A donor in an oblate valley and a magnetic field

The masses along x, y and z are 1, 1 and 0.5. In effective atomic units H = ½(p_x + A_x)² + ½(p_y + A_y)² + p_z² − 1/r, with A = 0.1(−y, x, 0) for a field B = 0.2. Enclose E, the lowest level with L_z = m = −1 and even parity under z → −z, in the 3D continuum.

Bounds are rounded outwards (lower ones down, upper ones up). Gaps and percentages come from the printed numbers.

Without the attraction the spectrum starts at E₀ = 0.1, the lowest Landau level.

Lowering every inverse mass to 1 and dropping the harmonic term leaves a Coulomb level with n = 2, so E ≥ −1/(2·1·2²) − 0.1 ≥ −0.2250. From above, the trial function r e^(−λr) with nℓ = 2p has ⟨H⟩ = 0.6λ² − 0.5λ − 0.1 + 0.03/λ², and λ = 0.62 gives E ≤ −0.1013.

To prove E ≥ ε, show that H − ε has no negative eigenvalue. For a share t of the kinetic energy, write H − ε = [t(p² + λ²)/2 − 1/r] + W. The bracket is diagonal in the Sturmians, which are Coulomb functions with the common exponent λ and ⟨1/r⟩ = 1. Its entries are tλn − 1, with n = radial nodes + ℓ + 1, so only the first few are negative. W is a sum of squares ‖Xψ‖². Projecting each Xψ on a few Sturmians can only lower it, and leaves a finite matrix (Bazley–Fox).

Take t = 1, λ = 0.35 and ε = −0.1613, so that W = 0.005(x² + y²) + 0.5p_z² + 0.00005. Drop the last term, which is positive. Let c₁ to c₈ be ψ's coefficients on (nℓ) = 2p, 3p, 4p, 4f, 5p, 5f, 6p, 6f. The bracket is nonnegative on all others, and on these it gives
  −0.3c₁² + 0.05c₂² + 0.4c₃² + 0.4c₄² + 0.75c₅² + 0.75c₆² + 1.1c₇² + 1.1c₈².
Projected on n ≤ 4, the term in x² + y² adds
  1.399(c₁ − (3/2)c₂ + (3√10/10)c₃ − (2√15/15)c₄ − (√5/10)c₅ + (√30/30)c₆)²
  + 2.449(c₂ − (3√10/5)c₃ + (8√15/105)c₄ + (3√5/5)c₅ − 0.5738c₆ − (2√35/35)c₇ + (2√15/35)c₈)²
  + 1.283(c₃ − (25√2/22)c₅ + (2√14/11)c₇)²
  + 1.466(c₄ − (29√2/44)c₆ + (3/11)c₈)²
  + 0.1855(c₅ − (2√7/7)c₇)²
  + 0.8587(c₆ − (√2/3)c₈)².
The term in p_z² adds
  0.06667(c₁ + (3/8)c₂ − (√10/10)c₃ − (2√15/5)c₄ − (3√5/40)c₅ − (√30/10)c₆)²
  + 0.06563(c₂ − (√5/5)c₅ − (4√30/15)c₆)².
The sum has the diagonal 1.17, 5.72, 11.8, 2.61, 8.74, 3.90, 2.08, 1.52. Eliminating c₈ down to c₁ gives the pivots 1.52, 2.06, 3.06, 4.90, 1.72, 2.90, 1.32, 0.026. With no negative pivots, E ≥ −0.1613.

Now every square is projected on n ≤ N + 1 and ℓ ≤ max ℓ + 1. The upper bound is Rayleigh–Ritz's on n ≤ N, with its own λ, and both are checked in interval arithmetic.
N | max ℓ | functions | λ | t | lower | upper | gap/binding | seconds, given λ
2 | 1 | 1 | 0.9 | 0.39 | −0.141 | −0.100 | 0.18 | 0.1
3 | 2 | 2 | 0.9 | 0.38 | −0.1335 | −0.106 | 0.12 | 0.1
4 | 3 | 4 | 0.85 | 0.4 | −0.1257 | −0.1222 | 0.016 | 0.09
6 | 5 | 9 | 0.85 | 0.39 | −0.12445 | −0.12391 | 0.0024 | 0.1
8 | 7 | 16 | 1 | 0.32 | −0.124278 | −0.124213 | 2.9e-4 | 0.1
11 | 10 | 30 | 1.2 | 0.24 | −0.1242470 | −0.1242390 | 3.6e-5 | 0.1
15 | 14 | 56 | 1.5 | 0.16 | −0.12424270 | −0.12424194 | 3.4e-6 | 0.1
21 | 18 | 108 | 1.5 | 0.16 | −0.124242133 | −0.124242034 | 4.4e-7 | 0.1
The binding energy obeys 0.224242034 ≤ E₀ − E ≤ 0.224242133, and relative gaps use its lower end. The earlier lower bounds fall short of the best upper one by 45% (heaviest mass) and 17% (the worked projection).

At N = 11 and ε = −0.1242470, W = 0.38|p_x − ip_y − 0.1i(x − iy)|² + 0.0012(x² + y²) + 0.88p_z² + 0.003447. Without the term in |p_x − ip_y − 0.1i(x − iy)|², the bound is −0.25; without x² + y², the bound is −0.140; without p_z², the bound is −0.196.

Keeping only the lowest angular momenta, at N = 11 and the same λ, with t searched afresh:
max ℓ | its weight in ψ at N = 21 (uncertified) | lower | upper
1 | 0.94268 | −0.1317 | −0.108
3 | 0.05317 | −0.12481 | −0.1226
5 | 0.00379 | −0.124296 | −0.12407
7 | 3.2e-4 | −0.1242512 | −0.124221

The best Ritz function's moments (uncertified), with the first trial's in brackets, are ⟨1/r⟩ ≈ 0.295 (0.310), ⟨x² + y²⟩ ≈ 12.3 (15.6), ⟨z²⟩ ≈ 7.23 (3.90), ⟨p_x² + p_y²⟩ ≈ 0.340 (0.308) and ⟨p_z²⟩ ≈ 0.0395 (0.0769).

Other levels, bounded the same way:
sector | level | lower | upper | level − E ≥ | ≤
m = 0, even in z | 1 | −0.37820 | −0.37818 | −0.25396 | −0.25393
m = 0, odd in z | 1 | −0.02714 | −0.02713 | 0.09710 | 0.09712
m = −1, odd in z | 1 | 0.00125 | 0.00127 | 0.12549 | 0.12552

The sector's lowest level of H + gp_z² is concave in g, and its slope is the mean ⟨p_z²⟩. So the chords between lower bounds at ±g and E ≤ −0.124242034 enclose that mean.
g | lower at g | lower at −g | mean ≥ | ≤
0.3 | −0.113733456 | −0.138069146 | 0.035 | 0.047
0.03 | −0.123071336 | −0.125444850 | 0.0390 | 0.0401
0.003 | −0.124123645 | −0.124360940 | 0.03946 | 0.03964